Testing six moments of two qubits

X, Y, Z are Pauli matrices. Does any state have these means?
  (a) ⟨X₁⟩ = −0.2, ⟨X₂⟩ = −0.3, ⟨Z₁⟩ = 0.3, ⟨Z₂⟩ = 0, ⟨Y₁Y₂⟩ = 0.1, ⟨Z₁X₂⟩ = 0.9
  (b) ⟨X₁⟩ = 0.1, ⟨X₂⟩ = −0.2, ⟨Z₁⟩ = 0, ⟨Z₂⟩ = 0.2, ⟨Y₁Y₂⟩ = 1, ⟨Z₁X₂⟩ = −0.8
  (c) ⟨X₁⟩ = 0.6, ⟨X₂⟩ = 1, ⟨Z₁⟩ = 0.8, ⟨Z₂⟩ = 0.1, ⟨Y₁Y₂⟩ = −0.1, ⟨Z₁X₂⟩ = 0.7
  (d) ⟨X₁⟩ = 0.8, ⟨X₂⟩ = −0.8, ⟨Z₁⟩ = 0, ⟨Z₂⟩ = 0.2, ⟨Y₁Y₂⟩ = 0.6, ⟨Z₁X₂⟩ = 0

(a) For A = x₁·X₁ + x₂·X₁X₂ + x₃·Z₁X₂ + x₄·iY₁X₂ + x₅·X₁Z₂ with real x, every state has ⟨A†A⟩ = xᵀMx ≥ 0. Here Mᵢⱼ is the real part of ⟨Oᵢ†Oⱼ⟩, for the operators O in A:
  M₁₁ = 1; M₁₂ = ⟨X₂⟩; M₁₃ = 0; M₁₄ = −⟨Z₁X₂⟩; M₁₅ = ⟨Z₂⟩
  M₂₂ = 1; M₂₃ = 0; M₂₄ = −⟨Z₁⟩; M₂₅ = 0
  M₃₃ = 1; M₃₄ = ⟨X₁⟩; M₃₅ = ⟨Y₁Y₂⟩
  M₄₄ = 1; M₄₅ = 0
  M₅₅ = 1
With the given numbers, M = [[1, −0.3, 0, −0.9, 0], [−0.3, 1, 0, −0.3, 0], [0, 0, 1, −0.2, 0.1], [−0.9, −0.3, −0.2, 1, 0], [0, 0, 0.1, 0, 1]]. No principal 2 × 2 minor is negative. Completing squares,
  10xᵀMx = (1/10)(x₃ + 10x₅)² + (1/990)(99x₃ − 20x₄)² + (1/10)(10x₁ − 3x₂ − 9x₄)² + (1/910)(91x₂ − 57x₄)² − (18688/9009)x₄².

The squared forms are independent, so a negative coefficient makes xᵀMx negative for some x, and no state has these means. For example, A = 2X₁ + X₁X₂ + 2iY₁X₂ demands 9 + 4⟨X₂⟩ − 8⟨Z₁X₂⟩ − 4⟨Z₁⟩ ≥ 0, but 9 + 4·(−0.3) − 8·0.9 − 4·0.3 = −0.6.

(b) With the given numbers, M = [[1, −0.2, 0, 0.8, 0.2], [−0.2, 1, 0, 0, 0], [0, 0, 1, 0.1, 1], [0.8, 0, 0.1, 1, 0], [0.2, 0, 1, 0, 1]]. Completing squares,
  10xᵀMx = (2/5)(−x₁ + 5x₂)² + (2/5)(x₁ + 5x₃ + 5x₅)² + (1/10)(8x₁ + x₃ + 10x₄)² + (14/5)(x₁ − x₃)² − (29/10)x₃².

No state has these means: A = X₁ + Z₁X₂ − iY₁X₂ − X₁Z₂ demands 4 + 2⟨Z₁X₂⟩ − 2⟨Z₂⟩ − 2⟨X₁⟩ − 2⟨Y₁Y₂⟩ ≥ 0, but 4 + 2·(−0.8) − 2·0.2 − 2·0.1 − 2 = −0.2.

(c) With the given numbers, M = [[1, 1, 0, −0.7, 0.1], [1, 1, 0, −0.8, 0], [0, 0, 1, 0.6, −0.1], [−0.7, −0.8, 0.6, 1, 0], [0.1, 0, −0.1, 0, 1]]. Completing squares,
  10xᵀMx = (2/5)(5x₁ + 5x₂ − 4x₄)² + (1/10)(10x₃ + 6x₄ − x₅)² + (1/990)(10x₁ + 6x₄ + 99x₅)² − (1/990)(−155x₁ + 6x₄)² + (145/6)x₁².

No state has these means: A = 2X₁ − 3X₁X₂ + Z₁X₂ − 2iY₁X₂ demands 18 − 12⟨X₂⟩ + 8⟨Z₁X₂⟩ − 12⟨Z₁⟩ − 4⟨X₁⟩ ≥ 0, but 18 − 12 + 8·0.7 − 12·0.8 − 4·0.6 = −0.4.

(d) With the given numbers, M = [[1, −0.8, 0, 0, 0.2], [−0.8, 1, 0, 0, 0], [0, 0, 1, 0.8, 0.6], [0, 0, 0.8, 1, 0], [0.2, 0, 0.6, 0, 1]]. Completing squares,
  5xᵀMx = (1/5)(−4x₁ + 5x₂)² + (1/5)(4x₃ + 5x₄)² + (1/5)(3x₃ + 5x₅)² + (1/45)(9x₁ + 5x₅)² − (5/9)x₅².

No state has these means: A = X₁ + X₁X₂ + 3Z₁X₂ − 2iY₁X₂ − 2X₁Z₂ demands 19 + 2⟨X₂⟩ + 4⟨Z₁X₂⟩ − 4⟨Z₂⟩ + 4⟨Z₁⟩ − 12⟨X₁⟩ − 12⟨Y₁Y₂⟩ ≥ 0, but 19 + 2·(−0.8) − 4·0.2 − 12·0.8 − 12·0.6 = −0.2.